Bounding an observable with 2-RDM conditions: 8 electrons in 6 orbitals of guanidine with the three bonds at C in one plane

Guanidine (CH₅N₃, SMILES NC(N)=N, with its heavy atoms numbered from the left), with the three bonds at C in one plane. Bond lengths in Å: C–N3 1.38; C–N4 1.27. We keep 8 electrons in 6 localized RHF/6-31G orbitals, and freeze the other 24. Filled in the mean field: 1 = σ(C–N3), 2 = sp(N4), 3 = sp(N3), 4 = π(C–N4). Empty: 5 = π*(C–N4), 6 = σ*(C–N3).

H = Σ h_pq E_pq + ½ Σ (pq|rs)(E_pq E_rs − δ_qr E_ps), where E_pq = a_p†a_q + b_p†b_q, and a and b annihilate up and down electrons. Our bounds are for this finite model, defined by these rounded integrals, with h_pq = h_qp, (pq|rs) = (qp|rs) = (rs|pq) and all others zero. Repulsion integrals under 8 were replaced by their mean field. All energies are in millihartree.
h11 = −3980, h22 = −3194, h33 = −3119, h44 = −3111, h55 = −2779, h66 = −2827, h12 = −15, h13 = −101, h14 = 10, h15 = 9, h16 = 67, h23 = 8, h24 = −2, h26 = 7, h34 = 71, h35 = 6, h36 = 69, h45 = 36, h56 = −1
(11|11) = 776, (11|22) = 276, (11|33) = 541, (11|44) = 344, (11|55) = 443, (11|66) = 698, (22|22) = 734, (22|33) = 223, (22|44) = 508, (22|55) = 414, (22|66) = 296, (33|33) = 659, (33|44) = 254, (33|55) = 325, (33|66) = 516, (44|44) = 525, (44|55) = 469, (44|66) = 365, (55|55) = 508, (55|66) = 465, (66|66) = 684
(13|13) = 47, (14|14) = 9, (15|15) = 20, (16|16) = 169, (24|24) = 46, (25|25) = 28, (26|26) = 10, (35|35) = 40, (36|36) = 27, (45|45) = 130, (46|46) = 11, (56|56) = 30
(11|12) = −14, (11|16) = −37, (11|26) = 26, (11|34) = −27, (11|35) = 24, (11|36) = −23, (11|45) = 96, (22|12) = 8, (22|16) = 34, (22|26) = −53, (22|34) = 23, (22|35) = −40, (22|45) = −141, (33|12) = −14, (33|13) = 35, (33|16) = −120, (33|26) = 19, (33|35) = 96, (33|36) = −12, (33|45) = 50, (33|56) = −9, (44|12) = 8, (44|16) = 63, (44|26) = −16, (44|35) = −48, (44|36) = −11, (44|45) = −65, (55|16) = 78, (55|34) = −12, (55|35) = −41, (55|36) = −15, (55|45) = 28, (66|12) = −9, (66|16) = −13, (66|26) = 24, (66|34) = −23, (66|35) = 19, (66|36) = −18, (66|45) = 95
(12|16) = 12, (13|14) = −11, (13|16) = −11, (13|35) = 9, (13|36) = −23, (13|46) = −9, (13|56) = −23, (14|15) = 13, (14|46) = 9, (14|56) = 15, (15|36) = −10, (15|46) = 13, (15|56) = 20, (16|34) = −12, (16|35) = −58, (16|45) = 31, (24|25) = −34, (26|45) = 22, (34|45) = −27, (46|56) = 16

We want two-sided bounds on A = S3·S5, the spin correlation of sp(N3) and π*(C–N4), in the lowest singlet. Which conditions matter for it? The variational 2-RDM (two-electron reduced density matrix) lower bound, or bootstrap, is a semidefinite program. Its unknowns are the one- and two-body moments (expectation values), and it minimizes ⟨H⟩ under conditions that the true state meets. The moments that it finds, the minimizer, need not be those of any state. They can be taken real, and averaged over spin rotations. We start with the sum rules ⟨N⟩ = 8, ⟨E_pq N⟩ = 8⟨E_pq⟩ and ⟨S²⟩ = 0, and with ⟨O†O⟩ ≥ 0 for every O that removes two electrons (the P condition), adds two (Q) or moves one (G). To bound A, we minimize ⟨A⟩ or ⟨−A⟩ instead, with the ceiling ⟨H⟩ ≤ −15775.77, which is just above the energy of the trial state. At each step we try further conditions, going on to larger ones, up to a limit, if none gains much. We shortlist them by their results, and from that list keep the cheapest that narrows the range at least nine tenths as much as the best. Tables also give the gain in the energy bound.

For orbital 1, say, α1 = a1†a1, β1 = b1†b1, α1′ = 1 − α1, n1 = E11, m1 = 2 − n1, S1 is its spin, and z1, s1 and d1 project on zero, single and double occupation. A configuration lists the number of electrons in each orbital. We compare with a trial state, here the lowest singlet eigenvector, at −15775.781. Its main configurations, with their weights rounded down, are 222200 96.6%, 222020 2.0%, 022202 0.48%, 121211 0.31%, 222110 0.08%, 220220 0.08%. Numbers are computed in floating point unless they are called proved. Proved bounds are rounded outwards. Unproved energies and gains can be off by 1 in their last digit, as we round them so that they add up. Working uses the printed numbers, an expectation value given without working uses the unrounded moments, and a 0 may be a small number rounded.

The trial state has ⟨A⟩ = −0.00258. Adding λA to H, made Hermitian, would change its energy by λ⟨A⟩ − ½χλ² to second order, with χ = 0.00373 per hartree. So actual states with a small extra energy g can shift ⟨A⟩ by about √(2χg). P, Q and G bound the energy by −15777.167, which is g = 1.397 below the ceiling, and that suggests a range of ±0.00323. Diagonalizing H + λA for all λ shows that actual singlet states within that g shift it by −0.00502 and +0.00210 at most.

Step 1. The range is −0.00803 to 0.00026, a width of 0.00829. We always look at the end that is further from the trial state's value. Here that is the lower end, the minimizer of ⟨A⟩. We show a few of the moments, rounded, in units of 10⁻⁵. We mostly pick ones that differ a lot from the trial state's, or that A or a test below depends on.
moment | meaning | trial state | minimizer
m3 | holes in sp(N3) | 635 | 1372
z1 | σ(C–N3) empty | 506 | 526
z3 | sp(N3) empty | 111 | 150
m1n6 | holes in σ(C–N3) times electrons in σ*(C–N3) | 2404 | 2812
S3·S5 | spin correlation of sp(N3) and π*(C–N4) | −258 | −803
E53 | an electron from sp(N3) to π*(C–N4) | −2940 | −7716
E61E53 | electrons from σ(C–N3) to σ*(C–N3) and from sp(N3) to π*(C–N4) | 10773 | 14513
Against the trial state, the minimizer changes the terms of H that move no electrons by +7.39. Among the others, it saves most on moving two electrons from σ(C–N3) and sp(N3) to π*(C–N4) and σ*(C–N3) (−4.07), then an electron from σ(C–N3) to σ*(C–N3) (−1.56).

In the first two steps we search separately for broken equations ⟨[H, E_pq]⟩ = 0, and may reserve a numbered test for one of them, even if other kinds of test promise more. To find the other numbered tests, we scan thousands of simple inequalities at the minimizer, and pick a few that it breaks, favouring short ones with a large estimated gain. For contrast, we sometimes add one that it meets.

(1) An eigenstate's energy doesn't change to first order when sp(N3) is rotated into π*(C–N4), so ⟨[H, E53]⟩ = 0. We write out the commutator's largest terms, with the moments as plain numbers, and add the others last.
⟨[H, E53]⟩ = ⟨571 E53 + 198 E61E53 + 27 E54² − 137 E53² + 69 m4 − 34.5 m4n5 + 198 E61E35 + …⟩ = 571(−0.07716) + 198(0.14513) + 27(−0.28043) − 137(−0.05439) + 69(0.04371) − 34.5(0.08624) + 198(−0.01328) + (−4.893) ≈ −22.925, which is impossible.

(2) An odd number of electrons in π(C–N4) and π*(C–N4) leaves a net spin. With Y = m4 − n5 + 1 and T = 2 S3 + S4 + S5, Y + 2Tz is odd, so its square is at least 1, and averaging over rotations gives 3Y² + 4T² ≥ 3.
⟨Y²⟩ = ⟨1 + 3 m4 − n5 + 2 z4 + 2 d5 − 2 m4n5⟩ = 100000 + 3(4371) − 5691 + 2(2047) + 2(2197) − 2(8624) = 98662
⟨T²⟩ = ⟨3 s3 + ¾ s4 + ¾ s5 + 4 S3·S4 + 4 S3·S5 + 2 S4·S5⟩ = 3(1073) + ¾(276) + ¾(1297) + 4(−31) + 4(−803) + 2(−85) ≈ 893
⟨3Y² + 4T² − 3⟩ = 3(98662) + 4(893) − 300000 = −442, which is impossible. The trial state gives 659.

(3) X = n6 − m1, the electrons in σ(C–N3) and σ*(C–N3) less 2, takes integer values, so X² ≥ X.
⟨X⟩ = ⟨n6 − m1⟩ = 1897 − 1676 = 221
⟨X²⟩ = ⟨m1 + n6 + 2 z1 + 2 d6 − 2 m1n6⟩ = 1676 + 1897 + 2(526) + 2(587) − 2(2812) = 175
⟨½X(X − 1)⟩ = ½(175) − ½(221) = −23, which is impossible. The trial state gives 49.

Erdahl's T2 condition is ⟨O†O + OO†⟩ ≥ 0 for any sum O of products of a creator followed by two annihilators. The three-body terms cancel. Braces limit O to some orbitals. Three sets in braces give the orbitals for each of O's three factors. Doublet or quartet limits O to that spin. The Brillouin conditions are ⟨[H, E_pq]⟩ = 0, which holds in any eigenstate.
A condition's cost is its number of Lagrange multipliers: one for an equation or inequality, and r(r + 1)/2 for each spin block with r rows, which makes 2034 for P, Q and G.
To search for good orbitals for a type of condition, we estimate the gains of many choices for the end that we look at, solve with up to three of the most promising, and list the best for that end. Other candidates may just take the orbitals of a numbered test. In all we solve with 16 conditions, and list 8.
condition | cost | energy gain | least ⟨A⟩ | greatest ⟨A⟩ | width
(2) alone | 1 | 0.000 | −0.00800 | 0.00026 | 0.00826
(3) alone | 1 | 0.025 | −0.00800 | 0.00026 | 0.00826
(1) alone | 1 | 0.000 | −0.00731 | 0.00019 | 0.00750
Brillouin conditions | 15 | 0.000 | −0.00728 | 0.00017 | 0.00745
quartet T2 on {3,4,5} | 45 | 0.047 | −0.00773 | 0.00024 | 0.00797
(2) for every choice of orbitals | 60 | 0.000 | −0.00800 | 0.00026 | 0.00826
T2 on {4,5}†{1}{1,2,6} | 65 | 0.177 | −0.00753 | 0.00012 | 0.00765
doublet T2 on {3,4,5,6}†{1}{1,3,6} | 210 | 0.207 | −0.00737 | 0.00015 | 0.00752
The Brillouin conditions close 0% of the energy gap, and 10% of the range. We keep (1) alone.

Step 2. We look at the lower end, the minimizer of ⟨A⟩.
moment | meaning | trial state | minimizer
m3 | holes in sp(N3) | 635 | 1243
m1n6 | holes in σ(C–N3) times electrons in σ*(C–N3) | 2404 | 2842
n5n6 | electrons in π*(C–N4) times electrons in σ*(C–N3) | 548 | 1664
S3·S5 | spin correlation of sp(N3) and π*(C–N4) | −258 | −731
E61E53 | electrons from σ(C–N3) to σ*(C–N3) and from sp(N3) to π*(C–N4) | 10773 | 14841
With K = n5 + n6 electrons excited, ⟨K(K − 1)⟩/⟨K⟩ would be 1 for double excitations alone. It is 1.00 in the trial state and 1.19 in the minimizer, whose excitations come in larger bunches.

(4) An odd number of electrons in σ(C–N3), π*(C–N4) and σ*(C–N3) leaves a net spin. With Y = m1 + n5 − n6 − 1 and T = S1 + S5 + S6, Y + 2Tz is odd, so 3Y² + 4T² ≥ 3.
⟨Y²⟩ = ⟨1 − m1 − n5 + 3 n6 + 2 z1 + 2 d5 + 2 d6 + 2 m1n5 − 2 m1n6 − 2 n5n6⟩ = 100000 − 1702 − 5634 + 3(1909) + 2(530) + 2(2215) + 2(594) + 2(1263) − 2(2842) − 2(1664) = 98583
⟨T²⟩ = ⟨¾ s1 + ¾ s5 + ¾ s6 + 2 S1·S5 + 2 S1·S6 + 2 S5·S6⟩ = ¾(643) + ¾(1204) + ¾(722) + 2(140) + 2(−415) + 2(−220) ≈ 937
⟨3Y² + 4T² − 3⟩ = 3(98583) + 4(937) − 300000 = −503, which is impossible. The trial state gives 1241.

(5) W = 5 S3·S5 − 3 S3·S6 vanishes unless sp(N3) has an unpaired electron. If only orbital 5 has one too, W ≥ −15/4, and if only 6 has, W ≥ −¾. If both have, W is ½ in the quartet and −4 or 3 in the doublets. So W ≥ −4 s3.
⟨4 s3 + 5 S3·S5 − 3 S3·S6⟩ = 4(944) + 5(−731) − 3(143) = −308, which is impossible. The trial state gives 204.

(6) Let T = S2 + S3 + S5, the spin of sp(N4), sp(N3) and π*(C–N4), and X = s5 − s2 − s3. If just 5 is singly occupied, X = 1 and a spin is left over, so T² ≥ ¾. Otherwise X ≤ 0. So T² ≥ ¾X.
⟨T² − ¾X⟩ = ⟨(3/2) s2 + (3/2) s3 + 2 S2·S3 + 2 S2·S5 + 2 S3·S5⟩ = (3/2)(89) + (3/2)(944) + 2(5) + 2(−4) + 2(−731) = 89.5, so it holds. The trial state gives 206.

T1 is like T2, but for products of three annihilators. T2′ extends T2 by letting each of its two squares add its own single annihilators, on any of the same orbitals, to O. We can ask that a few orbitals have a positive reduced density matrix, with only the electron numbers and spins that the other orbitals can complete. Its higher moments are new unknowns, shared with any other condition on those orbitals. The stability condition is ⟨[O†, [H, O]]⟩ ≥ 0 for every combination O of the E_pq, which keeps N and S and so can't lower the energy.
We solve with 14 conditions, and list 8.
condition | cost | energy gain | least ⟨A⟩ | greatest ⟨A⟩ | width
(4) alone | 1 | 0.006 | −0.00728 | 0.00017 | 0.00745
(6) alone | 1 | 0.000 | −0.00731 | 0.00019 | 0.00750
Brillouin conditions | 15 | 0.000 | −0.00728 | 0.00017 | 0.00745
density matrix of {3,5,6} | 91 | 0.014 | −0.00687 | 0.00011 | 0.00698
T1 on {6}{1,4}{1,3,5,6} | 106 | 0.013 | −0.00699 | 0.00019 | 0.00718
T2′ on {1,3,4}†{1}{5,6} | 274 | 0.194 | −0.00660 | 0.00004 | 0.00664
T2 on {1,3,4}†{1,3}{5,6} | 378 | 0.319 | −0.00612 | −0.00016 | 0.00596
stability condition | 666 | 0.000 | −0.00731 | 0.00019 | 0.00750
We keep T2 on {1,3,4}†{1,3}{5,6}.

Step 3. We look at the lower end, the minimizer of ⟨A⟩.
moment | meaning | trial state | minimizer
m3 | holes in sp(N3) | 635 | 1187
m1n6 | holes in σ(C–N3) times electrons in σ*(C–N3) | 2404 | 2856
n5n6 | electrons in π*(C–N4) times electrons in σ*(C–N3) | 548 | 1412
S3·S5 | spin correlation of sp(N3) and π*(C–N4) | −258 | −612
E61E53 | electrons from σ(C–N3) to σ*(C–N3) and from sp(N3) to π*(C–N4) | 10773 | 14823

(7) An odd number of electrons in σ(C–N3), π*(C–N4) and σ*(C–N3) leaves a net spin. With Y = m1 + n5 − n6 − 1 and T = S1 + 2 S2 + S5 + S6, Y + 2Tz is odd, so 3Y² + 4T² ≥ 3.
⟨Y²⟩ = ⟨1 − m1 − n5 + 3 n6 + 2 z1 + 2 d5 + 2 d6 + 2 m1n5 − 2 m1n6 − 2 n5n6⟩ = 100000 − 1725 − 5530 + 3(1940) + 2(509) + 2(2222) + 2(606) + 2(1030) − 2(2856) − 2(1412) = 98763
⟨T²⟩ = ⟨¾ s1 + 3 s2 + ¾ s5 + ¾ s6 + 4 S1·S2 + 2 S1·S5 + 2 S1·S6 + 4 S2·S5 + 4 S2·S6 + 2 S5·S6⟩ = ¾(707) + 3(86) + ¾(1086) + ¾(729) + 4(−2) + 2(54) + 2(−405) + 4(−6) + 4(−64) + 2(−157) = 845.5
⟨3Y² + 4T² − 3⟩ = 3(98763) + 4(845.5) − 300000 = −329, which is impossible. The trial state gives 1199.

(8) This tests the amplitude for moving two electrons from sp(N3) and π*(C–N4) to σ(C–N3) and σ*(C–N3) with the T2 operators u = b5†a1a6, v = b6†a3a6 and w = b4†a1a2, writing (u,v) for ⟨u†v + vu†⟩.
(u,u) = ⟨α1β5′α6 + α1′β5α6′⟩ = ⟨½ n6 + ¼ m1n5 − ¼ m1n6 − ¼ n5n6 + ⅓ S1·S5 + ⅓ S1·S6 + ⅓ S5·S6⟩ = ½(1940) + ¼(1030) − ¼(2856) − ¼(1412) + ⅓(54) + ⅓(−405) + ⅓(−157) ≈ −8.8, which is already impossible
(v,v) = ⟨α3α6β6′ + α3′α6′β6⟩ = ⟨½ n6 − d6 + ⅔ S3·S6⟩ = ½(1940) − 606 + ⅔(77) ≈ 415
(w,w) = ⟨α1α2β4′ + α1′α2′β4⟩ = ⟨½ m4 + ¼ m1m2 − ¼ m1m4 − ¼ m2m4 + ⅓ S1·S2 + ⅓ S1·S4 + ⅓ S2·S4⟩ = ½(4393) + ¼(19) − ¼(475) − ¼(91) + ⅓(−2) + ⅓(−90) + ⅓(5) ≈ 2031
(u,v) = ⟨−a1†b6†b5a3⟩ = ⟨−⅓ E13E65 − ⅙ E63E15⟩ = −⅓(276) − ⅙(180) = −122
(u,w) = ⟨−a6†b4†b5a2⟩ = ⟨−⅙ E42E65 − ⅓ E62E45⟩ = −⅙(−354) − ⅓(840) = −221
(v,w) = 0
For O = 8u + 2v + w, (O,O) = 64(−8.8) + 4(415) + 2031 + 32(−122) + 16(−221) + 4(0) ≈ −4312, which is impossible. The trial state gives 995.

We solve with 10 conditions, and list 6.
condition | cost | energy gain | least ⟨A⟩ | greatest ⟨A⟩ | width
(8) alone | 1 | 0.071 | −0.00597 | −0.00023 | 0.00574
(7) alone | 1 | 0.009 | −0.00611 | −0.00017 | 0.00594
Brillouin conditions | 15 | 0.003 | −0.00607 | −0.00017 | 0.00590
T1 on {2,3,4,5} | 220 | 0.060 | −0.00589 | −0.00018 | 0.00571
T2 on {3,4,5} | 423 | 0.029 | −0.00601 | −0.00020 | 0.00581
quartet T2 on {1,3,4,5,6}†{1,5,6}{4,5,6} | 465 | 0.260 | −0.00533 | −0.00053 | 0.00480
We keep quartet T2 on {1,3,4,5,6}†{1,5,6}{4,5,6}.

Step 4. We look at the lower end, the minimizer of ⟨A⟩.
moment | meaning | trial state | minimizer
m3 | holes in sp(N3) | 635 | 1091
z2 | sp(N4) empty | 33 | 41
S2·S6 | spin correlation of sp(N4) and σ*(C–N3) | −54 | −79
S3·S5 | spin correlation of sp(N3) and π*(C–N4) | −258 | −533
E61E53 | electrons from σ(C–N3) to σ*(C–N3) and from sp(N3) to π*(C–N4) | 10773 | 14461

(9) The spin of σ*(C–N3) can couple to sp(N4) only while that holds one electron, and S2·S6 is −¾ in a singlet and ¼ in a triplet. So S2·S6 ≥ −¾ s2.
⟨¾ s2 + S2·S6⟩ = ¾(96) + (−79) = −7, which is impossible. The trial state gives 1.1.

We solve with 32 conditions, and list 10. From a long list like this one we also drop some at random, but never the best of all for that end.
condition | cost | energy gain | least ⟨A⟩ | greatest ⟨A⟩ | width
(9) alone | 1 | 0.011 | −0.00532 | −0.00053 | 0.00479
Brillouin conditions | 15 | 0.002 | −0.00529 | −0.00054 | 0.00475
quartet T2 on {1,3,4,5} | 300 | 0.086 | −0.00508 | −0.00059 | 0.00449
T2′ on {1,3,4,6}†{3,6}{5,6} | 819 | 0.045 | −0.00513 | −0.00063 | 0.00450
T2′ on {1,3,4,6}†{3,5,6}{3,5,6} | 1159 | 0.201 | −0.00492 | −0.00077 | 0.00415
quartet T2 on {1,2,3,5,6}†{1,4,5,6}{3,4,5,6} | 1275 | 0.331 | −0.00468 | −0.00111 | 0.00357
T1 on {2,4,5}{1,3,4,6}{1,2,3,5,6} | 2020 | 0.154 | −0.00487 | −0.00067 | 0.00420
all of T1 | 2695 | 0.319 | −0.00462 | −0.00088 | 0.00374
T2′ on {1,3,4,5,6} | 10455 | 0.565 | −0.00398 | −0.00152 | 0.00246
T2′ on {1,2,3,4,5,6}†{1,3,4,5}{1,4,5,6} | 13155 | 0.655 | −0.00367 | −0.00173 | 0.00194
We keep T2′ on {1,2,3,4,5,6}†{1,3,4,5}{1,4,5,6}.

For comparison, we add whole conditions to P, Q and G in place of ours.
condition | cost | energy gap | width | width with the Brillouin conditions too
all of T1 | 2695 | 0.575 | 0.00495 | 0.00423
all of T2′ | 30201 | 0.019 | 0.00096 | 0.00082

For the conditions that we kept, the Lagrange multipliers write A and −A as constants plus terms with nonnegative expectation values (sum-of-squares certificates, too long to print). Rounding them and the trial state, checking in exact arithmetic and rounding the result outwards proves −0.00367 ≤ ⟨A⟩ ≤ −0.00172.